Onsager's bound for Ag²⁵⁺

In atomic units and in the continuum, 22 electrons around a fixed charge 47 have H = Σ (pᵢ²/2 − 47/rᵢ) + Σ 1/rᵢⱼ, with 231 pairs. Bound the lowest energy E.

Final and intermediate bounds are rounded outwards (lower ones down, upper ones up), with their coefficients rounded in the safe direction. Gaps and percentages come from the printed numbers.

1. Bare shells. The repulsion is positive and can be dropped. The levels −2209/(2n²), with 2n² places each, fill as 2, 8, 12, so E ≥ −(2209/2)·(2 + 8/4 + 12/9) = −17672/3 ≥ −5891.

2. Screened shells. Let v = δ/(e^(δr) − 1). Lowering the centrifugal 1/r² to v² + δv makes −47v solvable (Eckart), with levels −(47/n − nδ/2)²/2 for all ℓ < n. Once n²δ ≥ 94 a level counts as 0, which is higher. Their filled sum is at least
S = −(47 − δ/2)² − 4(47/2 − δ)² − 6(47/3 − 3δ/2)² = −17672/3 + 517δ − 71δ²/4.
A cloud with potential Q(1/r − v) turns p²/2 − 47/r into Q/47 of the screened operator plus 1 − Q/47 of the bare one, and each is filled separately.

3. Onsager's inequality. The kernel (1 − e^(−μr))/r < 1/r is positive definite, and completing its square about a potential u(r)/r with u(0) = 0 gives Σ 1/rᵢⱼ ≥ Σ u(rᵢ)/rᵢ − ½∫(u′² + u″²/μ²)dr − 11μ. For u = Q(1 − rv) the integral term is Q²(δ + δ³/(5μ²))(15 − π²)/36, and (15 − π²)/36 < 1/7. The best μ/δ is near (2Q²/385)^(1/3). Here and below, the rows show the best Q from a scan of integers, and a few others.
Q = 11, μ = 0.86δ: E ≥ (11/47)S − (36/47)·5891 − (121/7 + 121/(35·0.86²) + 22·0.86/2)δ ≥ −5891 + 89.57δ − 4.155δ², at least −5409 for δ = 11.
Q = 16, μ = 1.1δ: E ≥ (16/47)S − (31/47)·5891 − (256/7 + 256/(35·1.1²) + 22·1.1/2)δ ≥ −5891 + 121.2δ − 6.043δ², at least −5284 for δ = 10.
Q = 22, μ = 1.4δ: E ≥ (22/47)S − (25/47)·5891 − (484/7 + 484/(35·1.4²) + 22·1.4/2)δ ≥ −5891 + 150.4δ − 8.309δ², at least −5211 for δ = 9.1.
Q = 25, μ = 1.5δ: E ≥ (25/47)S − (22/47)·5891 − (625/7 + 625/(35·1.5²) + 22·1.5/2)δ ≥ −5891 + 161.2δ − 9.442δ², at least −5203 for δ = 8.5.

4. A trial state. For this bound, take the filling 1s² 2p⁶ 2s² 3d¹⁰ 3s², which needn't be the atom's own. Average over determinants and drop exchange. By Newton's theorem each pair repels by at most ⟨1/r⟩ of its later member, so each subshell sees a point charge Z* and can be hydrogenic. Within a nodeless one there is a further factor 1 − C(4n, 2n)/16ⁿ, at most 5/8 for 1s, 0.73 for 2p and 0.78 for 3d. Some combination of hydrogenic 1s, 2s and 3s is orthogonal to the 1s and 2s already chosen, and serves as 3s with energy at most −Z*²/18; likewise for 2s.
1s²: Z* = 47 − 5/16 = 46.6875, energy −2·46.6875²/2 ≤ −2179
2p⁶: Z* = 47 − 2 − 2.5·0.73 = 43.175, energy −6·43.175²/8 ≤ −1398
2s²: Z* = 47 − 8 − 0.5 = 38.5, energy −2·38.5²/8 ≤ −370
3d¹⁰: Z* = 47 − 10 − 4.5·0.78 = 33.49, energy −10·33.49²/18 ≤ −623
3s²: Z* = 47 − 20 − 0.5 = 26.5, energy −2·26.5²/18 ≤ −78
The sum gives E ≤ −4648.

Result: −5203 ≤ E ≤ −4648. Relative to the trial state's total binding, 4648, the gaps are 26.7% (no repulsion) and 11.9% (Onsager). Screening with Q = 25 closes 55.3% of the first gap.

Uncertified slack: at Q = 25 and δ = 8.5 the true one-particle levels are 1s² −1003.0, 2s² −188.8, 2p⁶ −185.8, 3s² −56.8, 3p⁶ −54.5, 3d⁴ −49.6. They sum to about −4137, against (25/47)S − (22/47)·5891 ≈ −4235, so step 2 loses 98. A numerical mean field with exchange gives −4819, which is 171 below the trial bound. That leaves 286 of the gap 555 to Onsager's step and that estimate's own error.

Second case. Onsager's bound for Bi⁶¹⁺. 22 electrons around a fixed charge 83 have H = Σ (pᵢ²/2 − 83/rᵢ) + Σ 1/rᵢⱼ, with 231 pairs.

1. Bare shells. The levels −6889/(2n²), with 2n² places each, fill as 2, 8, 12, so E ≥ −(6889/2)·(2 + 8/4 + 12/9) = −55112/3 ≥ −18371.

2. Screened shells. Their filled sum is at least
S = −(83 − δ/2)² − 4(83/2 − δ)² − 6(83/3 − 3δ/2)² = −55112/3 + 913δ − 71δ²/4.

3. Onsager's inequality. The kernel (1 − e^(−μr))/r < 1/r is positive definite, and completing its square about a potential u(r)/r with u(0) = 0 gives Σ 1/rᵢⱼ ≥ Σ u(rᵢ)/rᵢ − ½∫(u′² + u″²/μ²)dr − 11μ. The best μ/δ is near (2Q²/385)^(1/3).
Q = 11, μ = 0.86δ: E ≥ (11/83)S − (72/83)·18371 − (121/7 + 121/(35·0.86²) + 22·0.86/2)δ ≥ −18371 + 89.57δ − 2.353δ², at least −17519 for δ = 19.
Q = 16, μ = 1.1δ: E ≥ (16/83)S − (67/83)·18371 − (256/7 + 256/(35·1.1²) + 22·1.1/2)δ ≥ −18371 + 121.2δ − 3.422δ², at least −17299 for δ = 18.
Q = 22, μ = 1.4δ: E ≥ (22/83)S − (61/83)·18371 − (484/7 + 484/(35·1.4²) + 22·1.4/2)δ ≥ −18371 + 150.4δ − 4.705δ², at least −17170 for δ = 16.
Q = 25, μ = 1.5δ: E ≥ (25/83)S − (58/83)·18371 − (625/7 + 625/(35·1.5²) + 22·1.5/2)δ ≥ −18371 + 161.2δ − 5.347δ², at least −17157 for δ = 15.

4. A trial state.
1s²: Z* = 83 − 5/16 = 82.6875, energy −2·82.6875²/2 ≤ −6837
2p⁶: Z* = 83 − 2 − 2.5·0.73 = 79.175, energy −6·79.175²/8 ≤ −4701
2s²: Z* = 83 − 8 − 0.5 = 74.5, energy −2·74.5²/8 ≤ −1387
3d¹⁰: Z* = 83 − 10 − 4.5·0.78 = 69.49, energy −10·69.49²/18 ≤ −2682
3s²: Z* = 83 − 20 − 0.5 = 62.5, energy −2·62.5²/18 ≤ −434
The sum gives E ≤ −16041.

Result: −17157 ≤ E ≤ −16041. Relative to the trial state's total binding, 16041, the gaps are 14.5% (no repulsion) and 7.0% (Onsager). Screening with Q = 25 closes 52.1% of the first gap.

Uncertified slack: at Q = 25 and δ = 15 the true one-particle levels are 1s² −3265.5, 2s² −706.8, 2p⁶ −701.5, 3s² −264.7, 3p⁶ −260.6, 3d⁴ −251.9. They sum to about −15254, against (25/83)S − (58/83)·18371 ≈ −15449, so step 2 loses 195. A numerical mean field with exchange gives −16399, which is 358 below the trial bound. That leaves 563 of the gap 1116 to Onsager's step and that estimate's own error.

Third case. Onsager's bound for U⁷⁰⁺. 22 electrons around a fixed charge 92 have H = Σ (pᵢ²/2 − 92/rᵢ) + Σ 1/rᵢⱼ, with 231 pairs.

1. Bare shells. The levels −4232/n², with 2n² places each, fill as 2, 8, 12, so E ≥ −4232·(2 + 8/4 + 12/9) = −67712/3 ≥ −22571.

2. Screened shells. Their filled sum is at least
S = −(92 − δ/2)² − 4(46 − δ)² − 6(92/3 − 3δ/2)² = −67712/3 + 1012δ − 71δ²/4.

3. Onsager's inequality. The kernel (1 − e^(−μr))/r < 1/r is positive definite, and completing its square about a potential u(r)/r with u(0) = 0 gives Σ 1/rᵢⱼ ≥ Σ u(rᵢ)/rᵢ − ½∫(u′² + u″²/μ²)dr − 11μ. The best μ/δ is near (2Q²/385)^(1/3).
Q = 11, μ = 0.86δ: E ≥ (11/92)S − (81/92)·22571 − (121/7 + 121/(35·0.86²) + 22·0.86/2)δ ≥ −22571 + 89.57δ − 2.123δ², at least −21627 for δ = 21.
Q = 16, μ = 1.1δ: E ≥ (4/23)S − (19/23)·22571 − (256/7 + 256/(35·1.1²) + 22·1.1/2)δ ≥ −22571 + 121.2δ − 3.087δ², at least −21382 for δ = 20.
Q = 22, μ = 1.4δ: E ≥ (11/46)S − (35/46)·22571 − (484/7 + 484/(35·1.4²) + 22·1.4/2)δ ≥ −22571 + 150.4δ − 4.245δ², at least −21240 for δ = 18.
Q = 25, μ = 1.5δ: E ≥ (25/92)S − (67/92)·22571 − (625/7 + 625/(35·1.5²) + 22·1.5/2)δ ≥ −22571 + 161.2δ − 4.824δ², at least −21225 for δ = 17.

4. A trial state.
1s²: Z* = 92 − 5/16 = 91.6875, energy −2·91.6875²/2 ≤ −8406
2p⁶: Z* = 92 − 2 − 2.5·0.73 = 88.175, energy −6·88.175²/8 ≤ −5831
2s²: Z* = 92 − 8 − 0.5 = 83.5, energy −2·83.5²/8 ≤ −1743
3d¹⁰: Z* = 92 − 10 − 4.5·0.78 = 78.49, energy −10·78.49²/18 ≤ −3422
3s²: Z* = 92 − 20 − 0.5 = 71.5, energy −2·71.5²/18 ≤ −568
The sum gives E ≤ −19970.

Result: −21225 ≤ E ≤ −19970. Relative to the trial state's total binding, 19970, the gaps are 13.0% (no repulsion) and 6.3% (Onsager). Screening with Q = 25 closes 51.7% of the first gap.

Uncertified slack: at Q = 25 and δ = 17 the true one-particle levels are 1s² −4029.3, 2s² −883.9, 2p⁶ −877.8, 3s² −337.7, 3p⁶ −332.9, 3d⁴ −323.0. They sum to about −19058, against (25/92)S − (67/92)·22571 ≈ −19290, so step 2 loses 232. A numerical mean field with exchange gives −20374, which is 404 below the trial bound. That leaves 619 of the gap 1255 to Onsager's step and that estimate's own error.